Whole electrons as constraints: BrBO as the B–O bond stretches, (6e, 6o)

The model geometry is linear, with these bond lengths in Å: B–O 1.20; B–Br 1.84. From there B–O is set to r = 1.2, 1.7, 2 and 2.4 Å, the pieces moving rigidly. At each point H is the Coulomb Hamiltonian of 6 electrons in the 6 active orbitals of a ¹A₁ CASSCF/def2-SVP solution, with 21 inner orbitals (12 a₁, 1 a₂, 4 b₁, 4 b₂) kept full. This finite model is defined by its integrals in double precision, and its lower bounds say nothing about the continuum.

The active orbitals are rotated to diagonalize their Löwdin population on one side of the bond, A (O), assigned to A if that exceeds ½, and made natural within each side. At 2.4 Å, A has orbitals 1, 2 and 3 of these (C2v labels):
1 (b₁): O 2pπ
2 (b₂): O 2pπ
3 (a₁): O 2pσ
4 (a₁): σ on B; B 2s 60%, B 2p 35%
5 (b₁): B 2pπ
6 (b₂): B 2pπ

E(r) is H's lowest singlet eigenvalue, in millihartree (mEh) from −2671.760 hartree, and the stretching energy is E(2.4 Å) − E(1.2 Å). Do the density-matrix lower bounds share out fractions of an electron, and what does it buy to forbid that?

Energy bounds are rounded outwards (lower ones down, upper ones up). The gaps and percentages that follow come from the printed numbers.

⟨H⟩ is linear in the one- and two-electron density matrices (the moments), so its minimum under conditions that every state obeys is a lower bound, here certified in interval arithmetic. The minimizing moments are called the optimum. With annihilators a, occupations n = a†a and their total N, ⟨B†B⟩ ≥ 0 for any linear combination B of monomials aa (D), a†a† (Q) or a†a (G). For aaa (T1) or a†aa (T2), the three-electron terms cancel in ⟨B†B + BB†⟩ ≥ 0. The moments are spin-invariant, and obey the sum rules ⟨X(N − 6)⟩ = ⟨XS_z⟩ = 0 for X = 1 or a†a.

A count K, meaning a sum of occupations with integer coefficients, has integer eigenvalues, so ⟨(K − j)(K − j − 1)⟩ ≥ 0 for every whole j. This cut is linear in the moments. It says that if ⟨K⟩ has the fractional part f, then K's variance is at least f(1 − f), where G only asks for 0.

Full CI gives a numerically exact trial state Ψ, and a stretching energy of 353.641 mEh. Each lower bound below is followed by its gap to the trial energy, as a share of that. N_A counts the active electrons on A, and is listed by its mean and variance (rounded and uncertified).
r | E ≤ | N_A in Ψ | E ≥ by DQG | its N_A | E ≥ by DQG+T1+T2 | its N_A
1.2 Å | 0.159 | 3.888, 0.803 | −2.97 (0.88%) | 3.886, 0.786 | −0.331 (0.14%) | 3.888, 0.799
1.7 Å | 161.852 | 4.158, 0.564 | 153.33 (2.4%) | 4.145, 0.526 | 160.008 (0.52%) | 4.155, 0.552
2 Å | 267.63 | 4.206, 0.429 | 253.57 (4.0%) | 4.181, 0.377 | 264.29 (0.94%) | 4.197, 0.412
2.4 Å | 353.80 | 4.134, 0.214 | 336.08 (5.0%) | 4.131, 0.178 | 349.22 (1.3%) | 4.140, 0.201
At 2.4 Å neither optimum clearly breaks the cut for N_A, but other counts can still be too sharp.

At 2.4 Å, Ψ has the leading weights |211101⟩ 0.297, |121110⟩ 0.297, |220200⟩ 0.146, |221100⟩ 0.124 (digits are occupations), and the mean occupations 1.61, 1.61, 0.91, 1.11, 0.38, 0.38. The DQG optimum has 1.60, 1.60, 0.94, 1.11, 0.38, 0.38. A search over coefficients 0 and ±1 now adds, one at a time, cuts that are violated by over 0.001 (n with no arrow counts both spins). Each line describes the optimum under the cuts above it, only the first few are shown, and a sum marked ≈ was taken before rounding. From DQG, each line's cut is the best of up to six tried.

From DQG, where E ≥ 336.08:
K = n₃ + n₄ has the mean 0.935 + 1.106 ≈ 2.041 and, from its terms' variances and covariances, the variance 0.240 + 0.235 + 2(−0.238) ≈ 0.000, below 0.041×0.959 = 0.039 (in Ψ, 2.019 and 0.087). Imposing ⟨(K − 2)(K − 3)⟩ ≥ 0 gives E ≥ 336.35, with 1.5% of the gap closed.

The lower bounds after a few rounds of such cuts, with the share of each gap that the cut for N_A alone closes, and that all of them close (– if the search found none violated by over 0.001 at the start, or there was no gap):
r | DQG and cuts | N_A alone | all cuts | DQG+T1+T2 and cuts | N_A alone | all cuts
1.2 Å | −2.97 (0.88%) | – | – | −0.331 (0.14%) | – | –
1.7 Å | 153.33 (2.4%) | – | – | 160.008 (0.52%) | – | –
2 Å | 253.57 (4.0%) | – | – | 264.29 (0.94%) | – | –
2.4 Å | 336.35 (4.9%) | – | 1.5% | 349.22 (1.3%) | – | –

At 2.4 Å, DQG with cuts (0.4 s, the whole search included) is still looser than DQG+T1+T2 without (0.3 s). In this orbital space the stretching energy is at least 336.08 − 0.159 = 335.921 mEh by DQG, and at least 349.22 − 0.159 = 349.061 by DQG+T1+T2.